The 4fδ level of NC¹²⁺ at R = 4 bohr

An electron in ℝ³ has H = −½Δ − 7/r_A − 6/r_B in atomic units, with A and B fixed 4 apart. In ξ = (r_A+r_B)/4 and η = (r_B−r_A)/4, 4fδ has axial angular momentum m = 2, no node in ξ and one node in η. We enclose the 4fδ eigenvalue E.

Bounds are rounded outwards (lower ones down, upper ones up). Gaps and percentages come from the printed numbers, unless stated otherwise.

At R = 0 the level is the 4f state of charge 13, at −169/32. 3dδ and 4fδ never cross, so at large R they end at −49/18 (n = 3 on A) and −2 (n = 3 on B), 4fδ with parabolic numbers n₁ = 0, n₂ = 0.

With E = −(1/8)p², 2r_Ar_B(H−E) splits into
X = −∂(ξ²−1)∂ + 4/(ξ²−1) + p²(ξ²−1) − 52ξ on ξ > 1 and Y = −∂(1−η²)∂ + 4/(1−η²) + p²(1−η²) − 4η on |η| < 1.
Let α be X's lowest eigenvalue, and β Y's second. Both grow with p, and they cancel at the p of 4fδ. So any p and λ with α ≥ λ ≥ −β prove E ≥ −(1/8)p², and the reverse inequalities prove the reverse.

For a lower bound take p = 5.5 and λ = −31.5, and put ν = 52/2p = 52/11 and x = 11(ξ−1). Expand in Laguerre functions, f = x e^(−x/2) Σ cₖLₖ⁽²⁾(x), whose squared norms go as the binomials C(k+2,2). X is the diagonal 22(k+3/2) − ν(ν−1) − 52, plus D†D with D = x d/dx + x/2 − 41/11, minus 22/(x+22). D†D is a sum of squares that link neighbouring k. The last term is −1 plus more squares, since f²x/(x+22) is the minimum of (f−d)² + xd²/22 over a second series d with coefficients dₖ. Dropping the squares that reach k ≥ 2 can only lower X + 31.5. It leaves a diagonal tail ≥ 37.8 and this form, exact in the proof and rounded here:
−6.120c₀² + 47.64c₁² + (2.727c₀ + 3c₁)² + (c₀ − d₀)² + 3(c₁ − d₁)² + 0.1364(d₀ − d₁)².
Gaussian elimination, here and below on the exact form, gives the pivots 1.14 (d₀), 1.44 (c₀), 3.11 (d₁), 11.4 (c₁). Each negative one counts an eigenvalue under λ, and with no negative pivot, α ≥ −31.5.

On series Σ (2l+1)uₗPₗ⁽²⁾(η) of associated Legendre functions, Y − 31.5 has the form Σ C(l+2,4)[(2l+1)(l²+l−35.5)uₗ² + 4(l+3)(uₗ−uₗ₊₁)² + 30.25(l+3)(l+4)(uₗ−uₗ₊₂)²/(2l+3)]. Dropping the squares that reach l ≥ 9 leaves a tail ≥ 54.5 and this symmetric 7×7 band matrix:
l | diagonal | to l+1 | to l+2 | pivot
2 | 2.143 | −20 | −129.6 | 2.14
3 | 23.33 | −120 | −705.8 | −163
4 | 887.1 | −420 | −2310 | 3874
5 | 5992 | −1120 | −5864 | 1716
6 | 24570 | −2520 | −12705 | 20726
7 | 52169 | −5040 | – | 31145
8 | 148050 | – | – | 140096
With one negative pivot, β ≥ 31.5 and E ≥ −(1/8)(5.5)² ≥ −3.782.

For an upper bound keep every square, but set the coefficients with k ≥ 2 or l ≥ 9 to zero, which can only raise α and β. At p = 5.45, λ = −31.5 and ν = 520/109, X + 31.5 gives
−6.788c₀² + 45.03c₁² + (2.771c₀ + 3c₁)² + 3(1.771c₁)² + (c₀ − d₀)² + 3(c₁ − d₁)² + 0.1376(d₀ − d₁)² + 0.5505d₁²,
which is about −1.0 at (d₀, c₀, d₁, c₁) = (6, 7, −1, −1), so α < −31.5. Y − 31.5 gives Σ C(l+2,4)[(2l+1)(l²+l−35.5)uₗ² + 4(l+3)(uₗ−uₗ₊₁)² + 29.7025(l+3)(l+4)(uₗ−uₗ₊₂)²/(2l+3)]:
l | diagonal | to l+1 | to l+2 | pivot
2 | −0.2036 | −20 | −127.3 | −0.204
3 | 10.56 | −120 | −693.1 | 1975
4 | 843.0 | −420 | −2268 | 2781
5 | 5873 | −1120 | −5758 | 88.1
6 | 24298 | −2520 | −12475 | −26742
7 | 76279 | −5040 | – | 366613
8 | 200394 | – | – | 193853
With 2 negative pivots, β < 31.5 and E < −3.712.

Keeping N Laguerre and L Legendre terms, and tuning p, gives these bounds on E. The spreads are the distances between the two bounds on α, and on β, at the true p.
N | L | α spread | β spread | lower | upper | gap/(−E) | time
0 | 0 | – | – | −9.12 | none | – | 6 ms
2 | 3 | 0.2 | 16 | −6.39 | −3.60 | 75% | 9 ms
2 | 5 | 0.2 | 2 | −3.92 | −3.71 | 5.6% | 10 ms
2 | 7 | 0.2 | 0.04 | −3.742 | −3.724 | 0.48% | 8 ms
3 | 9 | 0.0003 | 0.0002 | −3.726652 | −3.726603 | 0.0013% | 9 ms
4 | 11 | 5×10⁻⁸ | 8×10⁻⁷ | −3.726609506 | −3.726609435 | 1.9×10⁻⁶% | 8 ms
The first row, with no squares, solves 6p + 26/p − 676/p² = 45. With long cuts but one whole group of squares omitted, the bound is −7.68 without p²(1−η²) (106% too low), −4.29 without 4(1−η) (15% too low), −4.21 without D†D (13% too low) and −3.739 without the differences of the dₖ (0.33% too low).

Uncertified, the eigenfunctions of X and Y for 4fδ have ⟨ξ⟩ = 1.355, ⟨ξ²⟩ = 1.875, ⟨η⟩ = −0.535 and ⟨η²⟩ = 0.406. So ⟨1/r_A⟩ = (1/2)(1.355 − 0.535)/(1.875 − 0.406) = 0.279, ⟨1/r_B⟩ = (1/2)(1.355 + 0.535)/(1.875 − 0.406) = 0.643. Their unrounded values give ⟨−½Δ⟩ = 2.09 and, by the virial theorem, dE/dR = 0.41.

Changing the number of ξ nodes from 0, cuts that reach a gap of 0.01% before rounding give:
level | ξ, η nodes | p | N | L | E
4fδ | 0, 1 | 5.5 | 3 | 8 | [−3.7267, −3.7266]
5fδ | 1, 1 | 4.5 | 4 | 8 | [−2.5126, −2.5124]
6fδ | 2, 1 | 3.8 | 6 | 7 | [−1.8192, −1.8190]
7fδ | 3, 1 | 3.3 | 7 | 6 | [−1.3798, −1.3797]
8fδ | 4, 1 | 2.9 | 8 | 6 | [−1.0831, −1.0830]
Written as −169/(2(n−δ)²), their midpoints have the quantum defects δ ≈ −0.762, −0.799, −0.816, −0.826 and −0.833.